Random isotopes in a harmonic Shastry–Sutherland lattice: the zero-point energy

Atoms of mass 1 on the infinite Shastry–Sutherland lattice (a square lattice with orthogonal diagonals in every second square) have one displacement x each. A site has 4 square bonds and 1 diagonal bond. A bond costs ½K(x_i − x_j)², with K = 1 (square) and 3 (diagonal). Independently, with probability 3/4, each atom has its mass multiplied by 3.
Bound the quantum ground-state energy per atom, e, with ħ = 1.

Bounds and ranges, including those in percent, are rounded outwards (lower ends down, upper ends up). Gaps and other percentages come from the printed bounds.

Let ξ = 1 or 1/3 be the factor on an atom's inverse mass, so that ξ_k = ⟨ξᵏ⟩ = 1/2, 1/3, 5/18, 7/27, 41/162. With D the force-constant matrix in mass-weighted coordinates, e = ½ tr √D per atom. This is 1.26019 to 1.26023 if every ξ = 1, and 0.72757 to 0.72760 if every ξ = 1/3. It is jointly concave in the ξ's and, as a trace norm, jointly convex in their square roots. By Jensen's inequality, the uniform crystal with ξ = 1/2 gives e ≤ 0.8912, and that with ξ = 0.4665 ≤ ⟨√ξ⟩² gives e ≥ 0.8607. The latter is also the energy of two pure domains, up to rounding.

At most μ₀ = 1 mode per atom can have ω > 0. The moments μ_k = tr Dᵏ per atom are sums over closed walks on the atoms. Staying has the weight 7/m, and stepping along a bond −K/m. Using one atom j times brings a factor ξ_j:
μ₁ = 7ξ₁ = 7/2
μ₂ = 49ξ₂ + 13ξ₁² = 235/12
μ₃ = 343ξ₃ + 273ξ₁ξ₂ − 18ξ₁³ = 4987/36
μ₄ = 2401ξ₄ + 2548ξ₁ξ₃ + 1359ξ₂² − 336ξ₁²ξ₂ + 8ξ₁⁴ = 59393/54
μ₅ = 16807ξ₅ + 22295ξ₁ξ₄ + 25270ξ₂ξ₃ − 1470ξ₁²ξ₃ − 1800ξ₁ξ₂² − 230ξ₁³ξ₂ − 60ξ₁⁵ = 6006953/648

Now 2e sums ω over the modes, and μ_k sums ω²ᵏ. By Hölder's inequality, e ≤ ½√(μ₀μ₁) ≤ 0.9355 and e ≥ ½√(μ₁³/μ₂) ≥ 0.7398. Polynomials that are nonnegative for ω ≥ 0 and have no odd power beyond ω, summed over the modes, do better:
(ω − 1.5)²(ω − 3)²(ω² + 9ω + 24.75) = ω⁶ − 27ω⁴ + 379.6875ω² − 820.125ω + 501.1875 ≥ 0, so 1640.25e ≤ 501.1875μ₀ + 379.6875μ₁ − 27μ₂ + μ₃, or e ≤ 0.8779.
ω(ω − 1.5)²(ω − 3)²(44ω³ + 396ω² + 1251ω + 1458) = 44ω⁸ − 1026ω⁶ + 8322.75ω⁴ − 33716.25ω² + 29524.5ω ≥ 0, so 59049e ≥ 33716.25μ₁ − 8322.75μ₂ + 1026μ₃ − 44μ₄, or e ≥ 0.8256.

Such polynomials with n double roots need the moments up to μ_2n, and the best roots are Gauss nodes. The moments are exact, from an expansion in the fluctuations of ξ with the listed number of terms.
n | μ_2n/μ_(2n−1) | terms | e ≥ | e ≤ | gap/upper bound | seconds from n − 1 to n
2 | 7.94 | 288 | 0.830 | 0.876 | 5.3% | 0.003
3 | 8.73 | 1874 | 0.8469 | 0.8675 | 2.4% | 0.006
4 | 9.13 | 11166 | 0.8562 | 0.8647 | 0.98% | 0.02
5 | 9.41 | 64060 | 0.8583 | 0.8636 | 0.61% | 0.1
6 | 9.64 | 356061 | 0.86003 | 0.86303 | 0.35% | 0.8
7 | 9.81 | 1948155 | 0.86075 | 0.86280 | 0.24% | 6
In all, 0.86075 ≤ e ≤ 0.86280.

The random mixture lies at most 0.25% above two pure domains. At other probabilities, with n = 6 or the domains for the lower bound:
probability | μ₁ | μ₂ | e ≥ | e ≤ | excess over domains
0.1 | 98/15 | 12593/225 | 1.20692 (domains) | 1.20822 | at most 0.11%
0.25 | 35/6 | 1697/36 | 1.12703 (domains) | 1.12927 | at most 0.20%
0.5 | 14/3 | 33 | 0.99392 | 0.99671 | 0.0005% to 0.2848%
0.9 | 2.8 | 11.88 | 0.78083 (domains) | 0.78232 | at most 0.20%